Contact wells on a ring

(a) A particle on a ring of length 7 has H = −d²/dx² − Σgᵢδ(x − xᵢ) (ħ²/2m = 1), with g = (2, 1, 2, 1, 1/2) at the points 0, 1, 2, 3, 5. Enclose the lowest energy E₀.
(b) As in (a), with g = (2, 1, 2, 2, 1/2).

Bounds are rounded outwards (lower ones down, upper ones up). Gaps and percentages come from the rounded numbers as printed.

(a) At fixed values v on the wells, the least ∫(ψ′² + κ²ψ²) is κv·Mv. A stretch of length L adds coth κL to M's diagonal at both ends and −1/sinh κL between them. So E₀ ≥ −κ² exactly when κM − diag g ≥ 0, and as no off-diagonal entry is positive it is enough that κ(Mv)ᵢ ≥ gᵢvᵢ for one positive v. Rational e^κ makes M rational.

κ = ln 5 gives (coth, 1/sinh) = (13/12, 5/12) for L = 1 and (313/312, 25/312) for L = 2. With v = (1, 1, 1, 1, 1),
  (62/39) ln 5 ≥ 2, as (Mv)₁ = 217/104 − 5/12 − 25/312 = 62/39
  (4/3) ln 5 ≥ 1, as (Mv)₂ = −5/12 + 13/6 − 5/12 = 4/3
  (4/3) ln 5 ≥ 2, as (Mv)₃ = −5/12 + 13/6 − 5/12 = 4/3
  (62/39) ln 5 ≥ 1, as (Mv)₄ = −5/12 + 217/104 − 25/312 = 62/39
  (24/13) ln 5 ≥ 1/2, as (Mv)₅ = −25/312 − 25/312 + 313/156 = 24/13
so E₀ ≥ −ln²5 > −2.591.

κ = ln(7/2) gives (coth, 1/sinh) = (53/45, 28/45) for L = 1 and (2417/2385, 392/2385) for L = 2. With v = (16, 14, 19, 9, 3),
  (61664/2385) ln(7/2) ≥ 32, as (Mv)₁ = 27872/795 − 392/45 − 392/795 = 61664/2385
  (56/5) ln(7/2) ≥ 14, as (Mv)₂ = −448/45 + 1484/45 − 532/45 = 56/5
  (274/9) ln(7/2) ≥ 38, as (Mv)₃ = −392/45 + 2014/45 − 28/5 = 274/9
  (17662/2385) ln(7/2) ≥ 9, as (Mv)₄ = −532/45 + 5226/265 − 392/795 = 17662/2385
  (4702/2385) ln(7/2) ≥ 3/2, as (Mv)₅ = −6272/2385 − 392/265 + 4834/795 = 4702/2385
so E₀ ≥ −ln²(7/2) > −1.570.

κ = ln(10/3) gives (coth, 1/sinh) = (109/91, 60/91) for L = 1 and (10081/9919, 1800/9919) for L = 2. Then v = (2, 2, 3, 1, 0) has Mv = (30844/9919, 136/91, 474/91, 2342/9919, −5400/9919), and κv·Mv = (61688/9919 + 272/91 + 1422/91 + 2342/9919) ln(10/3) < 8 + 4 + 18 + 1 = Σgv². So E₀ ≤ −ln²(10/3) < −1.449.

So −1.570 ≤ E₀ ≤ −1.449, a gap of 7.8% of |E₀|. Numerically (uncertified) E₀ ≈ −1.5493. On the same scale the lower bounds −2.591 and −1.570 miss it by 67% and 1.3%, and the upper by 6.5%.

(b) κ = ln 5 gives (coth, 1/sinh) = (13/12, 5/12) for L = 1 and (313/312, 25/312) for L = 2. With v = (1, 1, 1, 1, 1),
  (62/39) ln 5 ≥ 2, as (Mv)₁ = 217/104 − 5/12 − 25/312 = 62/39
  (4/3) ln 5 ≥ 1, as (Mv)₂ = −5/12 + 13/6 − 5/12 = 4/3
  (4/3) ln 5 ≥ 2, as (Mv)₃ = −5/12 + 13/6 − 5/12 = 4/3
  (62/39) ln 5 ≥ 2, as (Mv)₄ = −5/12 + 217/104 − 25/312 = 62/39
  (24/13) ln 5 ≥ 1/2, as (Mv)₅ = −25/312 − 25/312 + 313/156 = 24/13
so E₀ ≥ −ln²5 > −2.591.

κ = ln 4 gives (coth, 1/sinh) = (17/15, 8/15) for L = 1 and (257/255, 32/255) for L = 2. With v = (4, 5, 8, 7, 1),
  (1472/255) ln 4 ≥ 8, as (Mv)₁ = 728/85 − 8/3 − 32/255 = 1472/255
  (74/15) ln 4 ≥ 5, as (Mv)₂ = −32/15 + 34/3 − 64/15 = 74/15
  (176/15) ln 4 ≥ 16, as (Mv)₃ = −8/3 + 272/15 − 56/15 = 176/15
  (2702/255) ln 4 ≥ 14, as (Mv)₄ = −64/15 + 1274/85 − 32/255 = 2702/255
  (54/85) ln 4 ≥ 1/2, as (Mv)₅ = −128/255 − 224/255 + 514/255 = 54/85
so E₀ ≥ −ln²4 > −1.922.

κ = ln(11/3) gives (coth, 1/sinh) = (65/56, 33/56) for L = 1 and (7361/7280, 1089/7280) for L = 2. Then v = (1, 1, 2, 2, 0) has Mv = (11521/7280, 31/56, 23/8, 11521/3640, −3267/7280), and κv·Mv = (11521/7280 + 31/56 + 23/4 + 11521/1820) ln(11/3) < 2 + 1 + 8 + 8 = Σgv². So E₀ ≤ −ln²(11/3) < −1.688.

So −1.922 ≤ E₀ ≤ −1.688, a gap of 13% of |E₀|. Numerically (uncertified) E₀ ≈ −1.7871. On the same scale the lower bounds −2.591 and −1.922 miss it by 45% and 7.5%, and the upper by 5.5%.